Interpolating in the repulsion: masses 2, 1 and ∞ and charges −1, −0.9 and 1.2

In the 3D continuum (ħ = 1), three particles with masses 2, 1 and ∞ and charges −1, −0.9 and 1.2 have
H = p₁²/4 + p₂²/2 + 0.9/r₁₂ − 1.2/r₁₃ − 1.08/r₂₃.
E is the bottom of the spectrum, with particle 3 fixed.

Final and intermediate bounds are rounded outwards (lower ones down, upper ones up), with their coefficients rounded in the safe direction. Gaps come from the printed bounds.

1. Bazley's bound. Without 0.9/r₁₂ the ground state is exp(−2.4r₁₃ − 1.08r₂₃), at −1.44 − 0.5832 = −2.0232, and the next level is 0.4374 higher. That alone gives E ≥ −2.0232. The bare ground state has ⟨r₁₂⟩ = 3/4.8 + 3/2.16 − (3·2.4² + 7·2.4·1.08 + 3·1.08²)/(2·3.48³) ≤ 1.553, so by Cauchy–Schwarz 0.9/r₁₂ is at least 0.9/1.553 times its projector. That lifts this one state and leaves the next level where it is.
E ≥ −2.0232 + min(0.9/1.553, 0.4374) = −1.5858. Let E(c) be the energy with c/r₁₂ as the repulsion. The same value −1.5858 already bounds E(0.680), since 0.4374·1.553 ≤ 0.680, so the rest of the repulsion has gone unused.

2. A coupling at which nothing binds. Below the threshold, the deeper atom's energy, E(c) would be an eigenvalue (HVZ theorem), with an eigenfunction ψ. Following Lieb, take the inner product of its equation with r₁₃ψ. The p₁² term is positive by Hardy's inequality, particle 2's atom minus E(c) is positive, and particle 1's attraction gives minus its coupling. Adding the same for r₂₃ψ, c⟨(r₁₃ + r₂₃)/r₁₂⟩ is less than the sum of the attractive couplings, and it is at least c by the triangle inequality. At c = 1.2 + 1.08 = 2.28 no eigenvalue can lie below the threshold, so E(2.28) = −1.44.

3. Chords. E(c) is an infimum of linear functions, so it lies above its chords. More is true: after the best dilation a state has √(−⟨H⟩) = (net attraction)/(2√(kinetic energy)), which is linear in c, so their supremum √(−E) is convex and lies below its chords.
On the chord from c = 0 to 2.28, E = E(0.9) gives the far end the weight 0.9/2.28 = 15/38:
E ≥ −(23/38)·2.0232 − (15/38)·1.44 ≥ −1.7930,
E ≥ −((23/38)·√2.0232 + (15/38)·√1.44)² ≥ −1.7812.
On the chord from c = 0.680 to 2.28, E = E(0.9) gives the far end the weight (0.9 − 0.680)/(2.28 − 0.680) = 11/80:
E ≥ −(69/80)·1.5858 − (11/80)·1.44 ≥ −1.5658,
E ≥ −((69/80)·√1.5858 + (11/80)·√1.44)² ≥ −1.5654.

4. A trial state. Any state's mean energy bounds E from above. Put r₁₂ = x + y, r₁₃ = x + z, r₂₃ = y + z, with volume r₁₂r₁₃r₂₃ dx dy dz. For the weight exp(−αx − βy − γz), let Π = αβγ. In units of 1/Π³, the overlap (the integral of 1) is 2(α + β + γ)(αβ + αγ + βγ) − 4Π, and the integral of 1/r₁₂ is 2α²β² + (α + β + γ)Π. By parts, ψ = e^(−F) has ⟨p²⟩ = ⟨∇²F⟩/2. Between two exponentials with exponents a, b and a′, b′ at a particle, its p² gives (a + b)(a′ + b′) − (ab′ + a′b)(1 − cos θ), with θ the angle there, and the integral of 1 − cos θ₁ is 4α²(β + γ). Take ψ = φ + χ/3, with φ = exp(−9r₁₃ − r₂₃) and χ = exp(3r₁₂ − 8r₁₃ − 6r₂₃).
φ² has (α, β, γ) = (18, 2, 20), Π = 720 and overlap 2·40·436 − 4·720 = 32000. 1/r₁₂ gives 2·36² + 28800 = 31392, 1/r₁₃ gives 2·360² + 28800 = 288000 and 1/r₂₃ gives 2·40² + 28800 = 32000.
Then p₁² gives 9·288000 = 2592000 and p₂² gives 32000. The kinetic energy is (1/4)·2592000 + (1/2)·32000 = 664000 and the net attraction is −0.9·31392 + 1.2·288000 + 1.08·32000 = 351907.2.
φχ has (α, β, γ) = (14, 4, 24), Π = 1344 and overlap 2·42·488 − 4·1344 = 35616. 1/r₁₂ gives 2·56² + 56448 = 62720, 1/r₁₃ gives 2·336² + 56448 = 282240 and 1/r₂₃ gives 2·96² + 56448 = 74880. The three 1 − cos θ give 21952, 2432 and 41472.
Then p₁² gives 45·35616 + 27·21952 = 2195424 and p₂² gives 3·35616 + 3·2432 = 114144. The kinetic energy is (1/4)·2195424 + (1/2)·114144 = 605928 and the net attraction is −0.9·62720 + 1.2·282240 + 1.08·74880 = 363110.4.
χ² has (α, β, γ) = (10, 6, 28), Π = 1680 and overlap 2·44·508 − 4·1680 = 37984. 1/r₁₂ gives 2·60² + 73920 = 81120, 1/r₁₃ gives 2·280² + 73920 = 230720 and 1/r₂₃ gives 2·168² + 73920 = 130368.
Then p₁² gives −3·81120 + 8·230720 = 1602400 and p₂² gives −3·81120 + 6·130368 = 538848. The kinetic energy is (1/4)·1602400 + (1/2)·538848 = 670024 and the net attraction is −0.9·81120 + 1.2·230720 + 1.08·130368 = 344653.44.
Relative to φ², the other two have the weights (2/3)·(15/28)³ ≈ 0.1024964 and (1/9)·(3/7)³ = 3/343. The sums are about 35982.7 for the norm, 731966 for the kinetic energy and 392139 for the attraction.
Multiplying the exponents by λ gives ⟨H⟩ ≤ 20.3422λ² − 10.8979λ. At λ ≈ 0.2679, E ≤ −10.8979²/(4·20.3422) ≤ −1.4595.

Result: −1.5654 ≤ E ≤ −1.4595. Relative to the threshold's magnitude, 1.44, the gaps are 39.1% (no repulsion), 8.8% (Bazley), 23.2% (chord from 0), 22.3% (its square-root form), 7.4% (chord from 0.680) and 7.4% (square-root chord from 0.680). A large basis gives −1.4614 (uncertified), 0.104 above the lower bound and 0.0019 below the upper. The last particle's binding energy is between 0.0195 and 0.1254.

Second case. Three particles with masses 2, 1 and ∞ and charges −1, −0.8 and 1.2 have
H = p₁²/4 + p₂²/2 + 0.8/r₁₂ − 1.2/r₁₃ − 0.96/r₂₃.

1. Bazley's bound. Without 0.8/r₁₂ the ground state is exp(−2.4r₁₃ − 0.96r₂₃), at −1.44 − 0.4608 = −1.9008, and the next level is 0.3456 higher. That alone gives E ≥ −1.9008. The bare ground state has ⟨r₁₂⟩ = 3/4.8 + 3/1.92 − (3·2.4² + 7·2.4·0.96 + 3·0.96²)/(2·3.36³) ≤ 1.711, so by Cauchy–Schwarz 0.8/r₁₂ is at least 0.8/1.711 times its projector.
E ≥ −1.9008 + min(0.8/1.711, 0.3456) = −1.5552. The same value −1.5552 already bounds E(0.592), since 0.3456·1.711 ≤ 0.592, so the rest of the repulsion has gone unused.

2. A coupling at which nothing binds. At c = 1.2 + 0.96 = 2.16 no eigenvalue can lie below the threshold, so E(2.16) = −1.44.

3. Chords.
On the chord from c = 0 to 2.16, E = E(0.8) gives the far end the weight 0.8/2.16 = 10/27:
E ≥ −(17/27)·1.9008 − (10/27)·1.44 = −3244/1875 ≥ −1.7302,
E ≥ −((17/27)·√1.9008 + (10/27)·√1.44)² ≥ −1.7227.
On the chord from c = 0.592 to 2.16, E = E(0.8) gives the far end the weight (0.8 − 0.592)/(2.16 − 0.592) = 13/98:
E ≥ −(85/98)·1.5552 − (13/98)·1.44 = −9432/6125 ≥ −1.5400,
E ≥ −((85/98)·√1.5552 + (13/98)·√1.44)² ≥ −1.5397.

4. A trial state. Take ψ = φ + χ/3, with φ = exp(−10r₁₃ − r₂₃) and χ = exp(2r₁₂ − 8r₁₃ − 6r₂₃).
φ² has (α, β, γ) = (20, 2, 22), Π = 880 and overlap 2·44·524 − 4·880 = 42592. 1/r₁₂ gives 2·40² + 38720 = 41920, 1/r₁₃ gives 2·440² + 38720 = 425920 and 1/r₂₃ gives 2·44² + 38720 = 42592.
Then p₁² gives 10·425920 = 4259200 and p₂² gives 42592. The kinetic energy is (1/4)·4259200 + (1/2)·42592 = 1086096 and the net attraction is −0.8·41920 + 1.2·425920 + 0.96·42592 = 518456.32.
φχ has (α, β, γ) = (16, 5, 25), Π = 2000 and overlap 2·46·605 − 4·2000 = 47660. 1/r₁₂ gives 2·80² + 92000 = 104800, 1/r₁₃ gives 2·400² + 92000 = 412000 and 1/r₂₃ gives 2·125² + 92000 = 123250. The three 1 − cos θ give 30720, 4100 and 52500.
Then p₁² gives 60·47660 + 20·30720 = 3474000 and p₂² gives 4·47660 + 2·4100 = 198840. The kinetic energy is (1/4)·3474000 + (1/2)·198840 = 967920 and the net attraction is −0.8·104800 + 1.2·412000 + 0.96·123250 = 528880.
χ² has (α, β, γ) = (12, 8, 28), Π = 2688 and overlap 2·48·656 − 4·2688 = 52224. 1/r₁₂ gives 2·96² + 129024 = 147456, 1/r₁₃ gives 2·336² + 129024 = 354816 and 1/r₂₃ gives 2·224² + 129024 = 229376.
Then p₁² gives −2·147456 + 8·354816 = 2543616 and p₂² gives −2·147456 + 6·229376 = 1081344. The kinetic energy is (1/4)·2543616 + (1/2)·1081344 = 1176576 and the net attraction is −0.8·147456 + 1.2·354816 + 0.96·229376 = 528015.36.
Relative to φ², the other two have the weights (2/3)·(11/25)³ ≈ 0.05678933 and (1/9)·(55/168)³ ≈ 0.003898681. The sums are about 45502.2 for the norm, 1145650 for the kinetic energy and 550550 for the attraction.
Multiplying the exponents by λ gives ⟨H⟩ ≤ 25.1780λ² − 12.0994λ. At λ ≈ 0.2403, E ≤ −12.0994²/(4·25.1780) ≤ −1.4536.

Result: −1.5397 ≤ E ≤ −1.4536. Relative to the threshold's magnitude, 1.44, the gaps are 31.1% (no repulsion), 7.1% (Bazley), 19.2% (chord from 0), 18.7% (its square-root form), 6.0% (chord from 0.592) and 6.0% (square-root chord from 0.592). A large basis gives −1.4556 (uncertified). The last particle's binding energy is between 0.0136 and 0.0997.